Effective mass along ∇z from the ground state's density, in an orthorhombic lattice with space group P222₁

In the infinite continuum, H = −∇² + (∇²√ρ)/√ρ has ground state √ρ, where

ρ = 1 + 0.25 C₁ + 0.25 C₂ + 0.25 C₃ + 0.25 C₄
C₁ = cos y
C₂ = cos x
C₃ = sin y sin z
C₄ = sin x cos z

The coordinates are the phases of the reciprocal basis vectors, in which ∇² = ∂x² + 0.75∂y² + 1.25∂z². For small k along ∇z the lowest band is φ|k|². Bound φ = m/m*, which is also a mean-field condensate's superfluid fraction at this density.

Bounds are rounded outwards (lower ones down, upper ones up). Percentages come from the printed numbers.

For periodic u, the state √ρ exp(iκ(z + u)) has energy κ²J, where J = ⟨ρ|∇(z + u)|²⟩ is a mean over the cell. The best u is exact to order κ², so φ = min J/1.25. Subdividing the cell proves 0.38 ≤ ρ ≤ 1.62, so φ ≥ 0.38. By Cauchy–Schwarz, any conserved current also gives a lower bound. A uniform one gives φ ≥ 1/⟨1/ρ⟩ ≥ 0.89, and straight streamlines (Leggett) the mean of each line's harmonic mean, φ ≥ 0.96. At fixed z, ρ averages to 1, so no u(z) improves on φ ≤ 1.

Any u has a residual r = ∇·ρ∇(z + u), and correcting it would lower J by exactly ⟨r (−∇·ρ∇)⁻¹ r⟩. Replacing ρ there by its extremes puts the minimum between J − R/0.38 and J − R/1.62, where R = ⟨r (−∇²)⁻¹ r⟩. These eleven waves are needed, with −∇²f = tf:

wave | t | mean square
f₁ = sin y cos z | 2 | 1/4
f₂ = sin x sin z | 2.25 | 1/4
f₃ = sin x sin y | 1.75 | 1/4
f₄ = sin x cos y sin z | 3 | 1/8
f₅ = cos x sin y cos z | 3 | 1/8
f₆ = sin 2y cos z | 4.25 | 1/4
f₇ = sin 2z | 5 | 1/2
f₈ = sin 2x sin z | 5.25 | 1/4
f₉ = sin x sin y cos 2z | 6.75 | 1/8
f₁₀ = cos 2y sin 2z | 8 | 1/4
f₁₁ = cos 2x sin 2z | 9 | 1/4

∇z·∇C₁ = 0, ∇z·∇C₂ = 0, ∇z·∇C₃ = 1.25 f₁ and ∇z·∇C₄ = −1.25 f₂. So u = 0 has r = 0.3125 f₁ − 0.3125 f₂ and R = 0.3125²×(1/4)/2 + 0.3125²×(1/4)/2.25 ≈ 0.02306, giving 0.951 ≤ φ ≤ 0.989, which gains nothing from below. Next vary u in f₁ and f₂.

−∇·(C₁∇f₁) = (11/8) f₆
−∇·(C₂∇f₁) = 2 f₅
−∇·(C₃∇f₁) = (5/8) f₇ − f₁₀
−∇·(C₄∇f₁) = (3/8) f₃ + (13/8) f₉
−∇·(C₁∇f₂) = (9/4) f₄
−∇·(C₂∇f₂) = (13/8) f₈
−∇·(C₃∇f₂) = (1/2) f₃ − (7/4) f₉
−∇·(C₄∇f₂) = (5/8) f₇ − (9/8) f₁₁

With coefficients c₁ and c₂, J = 1.25 − 0.15625 c₁ + 0.15625 c₂ + 0.5 c₁² + 0.5625 c₂². Near its minimum, u = 0.16 f₁ − 0.14 f₂ has J ≈ 1.22695 and
r = −0.0075 f₁ + 0.0025 f₂ + 0.0025 f₃ + 0.07875 f₄ − 0.08 f₅ − 0.055 f₆ − 0.003125 f₇ + 0.056875 f₈ − 0.12625 f₉ + 0.04 f₁₀ − 0.039375 f₁₁.
Then R ≈ 0.00125 (its largest parts being 24% from f₉, 21% from f₅ and 21% from f₄), so 0.9789 ≤ φ ≤ 0.9810. The best u has the symmetry of ∇z·∇ρ, and all such waves up to a cutoff give:

symmetrized waves in u | J/1.25 ≤ | φ ≥ | φ ≤ | width/(1 − φ) | time
3 with t ≤ 2.25 | 0.9816 | 0.9790 | 0.9810 | 10% | 1 ms
7 with t ≤ 4.25 | 0.98100 | 0.97972 | 0.98070 | 5.0% | 1 ms
16 with t ≤ 6 | 0.98083 | 0.97993 | 0.98062 | 3.5% | 1 ms
36 with t ≤ 11 | 0.980454 | 0.980406 | 0.980443 | 0.19% | 2 ms
81 with t ≤ 18 | 0.9804344 | 0.9804281 | 0.9804329 | 0.025% | 2 ms
180 with t ≤ 30.75 | 0.98043143 | 0.98043123 | 0.98043139 | 0.00082% | 4 ms

So 1.01995918 ≤ m*/m ≤ 1.01995935. Second order in ρ − 1 gives 1 − 0.02306/1.25, which is provably too high, by about 5.7% of 1 − φ. Along ∇x, φ lies in [0.9595, 0.9596], so that direction is heavier. Along ∇y, φ lies in [0.9609, 0.9610], so that direction is heavier.

Changing the modulation gives:

ρ | second order | certified φ
1 + 0.125 C₁ + 0.125 C₂ + 0.125 C₃ + 0.125 C₄ | 0.9954 | [0.9953, 0.9954]
1 + 0.25 C₂ + 0.25 C₃ + 0.25 C₄ | 0.9816 | [0.9808, 0.9809]
1 + 0.25 C₁ + 0.25 C₃ + 0.25 C₄ | 0.9816 | [0.9808, 0.9809]
1 + 0.25 C₁ + 0.25 C₂ + 0.25 C₄ | 0.9913 | [0.9908, 0.9909]
1 + 0.25 C₁ + 0.25 C₂ + 0.25 C₃ | 0.9902 | [0.9897, 0.9898]